A ±J spin glass on the honeycomb lattice, repeating every 24 sites

The infinite honeycomb lattice consists of the integer points (x, y) with x − y not divisible by 3, with metric R² = x² + xy + y². Spins σ = ±1 have H = −Σ J σσ′, with bonds on the pairs at R² = 1. The couplings have periods (4,4) and (−3,6). A cell's sites are a (1,0), b (0,1), c (2,1), d (0,2), e (1,2), f (3,2), g (−1,3), h (1,3), i (2,3), j (4,3), k (−1,4), l (0,4), m (2,4), n (3,4), o (−2,5), p (0,5), q (1,5), r (3,5), s (−1,6), t (1,6), u (2,6), v (0,7), w (2,7), x (1,8). Two letters name a bond, which may cross into the next cell. Unless listed, J = 1.

Sample 1: J = −1 on as, br, fx, gw, kl, lp, qt, tv, uw.
Sample 2: J = −1 on ab, ao, bd, cs, de, dg, fi, fv, gw, hl, im, jo, mn, mq, nr, pq, tu.
Sample 3: J = −1 on ao, ce, fv, gw, im, kl, lp, pq.
Sample 4: J = −1 on hi, mn, wx.

Bound each sample's ground-state energy per cell, E₀, over all configurations of the infinite lattice.

Per cell, E = −S + 2W, where S is the sum of the strengths |J|, and W is that sum over the broken (positive) terms. A loop with a negative product of J is frustrated: it must break a bond. If such loops are weighted so that those through each term add to at most its strength, their total weight is at most W. Those tried here repeat no letter, and loops must close in the infinite lattice.

Sample 1 has S = 36. Its shortest candidates have 6 terms (abdecs, abrnjo, aoklps, bdgwur, dehlkg, fimnjx, fvtuwx, gkojxw, himqpl, mnrutq), and the best weights give W ≥ 5.
The certificate puts weight 1/2 on aoklps, abdecs, abrnjo, bdgwur, dehlkg, fvtuwx, fimnjx, gkojxw, himqpl, mnrutq. So E₀ ≥ −36 + 2·5 = −26.
Setting σ = +1 only on l, r, t, u breaks as, fx, gw, hl, nr, so W = 5 and E₀ = −26. A ground state can break terms with spare strength only at zero density, and here these are ce, cs, cv, eh, fi, fv, hi, pq, ps, qt, tv.

Sample 2 has S = 36. Its shortest candidates have 6 terms (aoklps, bdgwur, dehlkg, fimnjx), and the best weights give W ≥ 3.
The certificate puts weight 1 on aoklps, bdgwur, fimnjx. So E₀ ≥ −36 + 2·3 = −30.
Setting σ = −1 only on b, c, e, g, h, i, k, n, o, q, t, v breaks br, jn, kl, so W = 3 and E₀ = −30. Strength is spare on ab, ce, cs, cv, de, eh, fv, gk, hi, hl, jo, mq, nr, pq, qt, tu, tv, wx.

Sample 3 has S = 36. Its shortest candidates have 6 terms (abdecs, abrnjo, aoklps, bdgwur, cspqtv, dehlkg, fimnjx, fvtuwx, gkojxw, himqpl), and the best weights give W ≥ 5.
The certificate puts weight 1/2 on aoklps, abdecs, abrnjo, bdgwur, cspqtv, dehlkg, fvtuwx, fimnjx, gkojxw, himqpl. So E₀ ≥ −36 + 2·5 = −26.
Setting σ = +1 only on c, g, k, o, p, s, v breaks as, dg, im, jo, tv, so W = 5 and E₀ = −26. Strength is spare on ce, cv, eh, fi, fv, hi, mn, mq, nr, qt, ru, tu.

Sample 4 has S = 36. Its shortest candidates have 6 terms (cehifv, fimnjx, fvtuwx, gkojxw, himqpl, mnrutq), and the best weights give W ≥ 3.
The certificate puts weight 1 on cehifv, gkojxw, mnrutq. So E₀ ≥ −36 + 2·3 = −30.
Setting σ = +1 on the whole cell breaks hi, mn, wx, so W = 3 and E₀ = −30. Strength is spare on ab, ao, as, bd, br, cs, de, dg, fx, hl, im, jn, kl, lp, pq, ps, tv, uw.

All this took 0.3 s.